Delsarte–Yudin bounds for 62 particles on the sphere S⁶ with the Yukawa repulsion exp(−4r)/r

N = 62 classical particles lie on the unit sphere in ℝ⁷, and r is the chord between two. The energy E sums exp(−4r)/r over all 1891 pairs, and E₀ is its minimum.

Bounds are rounded outwards (lower ones down, upper ones up). Gaps come from the printed bounds, and shares of the gap are rounded so that they add up.

Write exp(−4r)/r as f(t), with t = x·y = 1 − r²/2. The zonal polynomials of S⁶ are P₁ = t, P₂ = (7t² − 1)/6, P₃ = (3t³ − t)/2, P₄ = (33t⁴ − 18t² + 1)/16, P₅ = (143t⁵ − 110t³ + 15t)/48, P₆ = (143t⁶ − 143t⁴ + 33t² − 1)/32, … By the addition theorem, each structure factor S_k = 1 + (1/31) Σ_pairs P_k(t) is a sum of squares. For h = Σ c_k P_k,
E = 1922 c₀ − 31 h(1) + Σ_pairs (f − h) + 31 Σ_(k≥1) c_k S_k,
so E₀ ≥ 1922 c₀ − 31 h(1) if h ≤ f and c₁, c₂, … ≥ 0.

Where should h touch f? The uniform moments are ⟨t^j⟩ = 0, 1/7, 0, 1/21, 0, 5/231, … If S₁ to S_m vanished, a particle's 61 partners would have Σ t^j = 62⟨t^j⟩ − 1 = −1, 55/7, −1, 41/21, −1, 79/231, … up to j = m. Rule m, the Gauss or Radau quadrature for these sums, puts w partners at each root t of a polynomial. As f's derivatives are nonnegative, its Hermite interpolant there is an h ≤ f. Each has c_k ≥ 0, and proves E₀ ≥ 31 Σ w f. The last column is the rule's own 1 + Σ w P_(m+1)(t), which no real configuration can make negative. All entries are calculated from the unrounded t and w.
m | polynomial | t (w) | f(t) | lower bound | S_(m+1)
1 | 61t + 1 | −0.016 (61) | 0.002340 | 4.42 | −9.1
2 | (t + 1)(35t − 4) | −1 (7.15), 4/35 (53.85) | 0.0001677, 0.003662 | 6.15 | −9.1
3 | 63t² + 7t − 8 | −0.416 (27.19), 0.305 (33.81) | 0.0007084, 0.007596 | 8.558 | −1.7
4 | (t + 1)(36t² − t − 4) | −1 (1.21), −0.320 (30.83), 0.348 (28.96) | 0.0001677, 0.0009267, 0.009072 | 9.037 | −0.49
5 | 81t³ + 63t² − 13t − 7 | −0.847 (2.53), −0.287 (30.61), 0.356 (27.87) | 0.0002386, 0.001018, 0.009401 | 9.107 | 3.0
At m = 6, the rule has a root outside (−1, 1). Rule 5 has S₇ = 1.6, S₈ = −0.25, S₉ = 0.85, S₁₀ = 1.3, S₁₁ = 1.2.

For an explicit h of degree 5, round the nodes to −0.85, −0.85, −0.3, −0.3, 0.35, 0.35 (doubled where h is tangent). Calculated unrounded and shown to 6 decimals, f's divided differences are
order 0: 0.000237, 0.000237, 0.00098, 0.00098, 0.009169, 0.009169
order 1: 0.000556, 0.001352, 0.002809, 0.012598, 0.039222
order 2: 0.001447, 0.002649, 0.015061, 0.040959
order 3: 0.002187, 0.010343, 0.039844
order 4: 0.006796, 0.024584
order 5: 0.014823
h = 0.000237 + 0.000556(t + 0.85) + 0.001447(t + 0.85)² + 0.002187(t + 0.85)²(t + 0.3) + 0.006796(t + 0.85)²(t + 0.3)² + 0.014823(t + 0.85)²(t + 0.3)²(t − 0.35)
= 0.002333 + 0.007618t + 0.017461t² + 0.033049t³ + 0.035701t⁴ + 0.014823t⁵
= 0.006528 + 0.02088 P₁ + 0.031659 P₂ + 0.029635 P₃ + 0.01731 P₄ + 0.004976 P₅.
Here f − h = (t + 0.85)²(t + 0.3)²(t − 0.35)² f⁽⁶⁾(ξ)/720 ≥ 0, h(1) = 0.11099 and E₀ ≥ 9.10.

Rule 5 violates S₈ ≥ 0. Linear programs go further, with h ≤ f proved in interval arithmetic.
degree | k > 5 held at S_k ≈ 0 | nearest shells t (w) with w ≥ 0.01, uncertified | lower bound | next S_k ≤ −0.002 (k ≤ 20) | seconds
8 | 8 | −0.804 (2.49), −0.284 (30.43), 0.356 (27.82) | 9.109 | – | 0.04

The best of 1000 numerical descents has, numerically, 4 kinds of site (36 + 18 + 6 + 2), with t from −1 to 0.495. Its verified energy gives 9.109 ≤ E₀ ≤ 9.238. Random positions average 17.608, so the correlation energy (the amount that the upper bound saves) is 8.370. Relative to the correlation energy, the gap is 58% at degree 1, 37% at 2, 8.1% at 3, 2.4% at 4, 1.6% at 5 and 1.5% at 8.

Of the remaining gap of 0.129, Σ (f − h) supplies 65.0% (all shares are uncertified, and from unrounded values). Here the trial's pairs are assigned to the relaxed optimum's nearest shell in t:
r | partners, relaxed | partners, trial | share of gap
1.135 | 27.8 | 30 | 55.2%
1.602 | 30.4 | 30 | 9.8%
1.900 | 2.49 | 0 | 0%
2.000 | 0.27 | 1 | under 0.1%
The S_k supply 35.0%. Forbidding P_k at degree 8 adds the last column to the relative gap. A 0 means zero within the solvers' tolerance.
k | c_k | relaxed S_k | trial S_k | share of gap | loss
1 | 0.0211 | 0 | 0 | 0% | 96%
2 | 0.0322 | 0 | 0.0012 | 1.0% | 54%
3 | 0.0304 | 0 | 0 | 0% | 32%
4 | 0.0181 | 0 | 0.056 | 24.6% | 6.6%
5 | 0.00548 | 0 | 0 | 0% | 0.85%
6 | 0 | 3.0 | 3.5 | 0% | 0
7 | 0 | 1.4 | 0 | 0% | 0
8 | 0.000281 | 0 | 1.4 | 9.4% | 0.024%

No slack term can exceed the gap, so a ground state has every r ≥ 0.55 (by interval bounds on the last f − h; the trial's least is 1.005) and S₁ ≤ 0.129/(31c₁) ≤ 0.20, or |Σx| ≤ 3.6.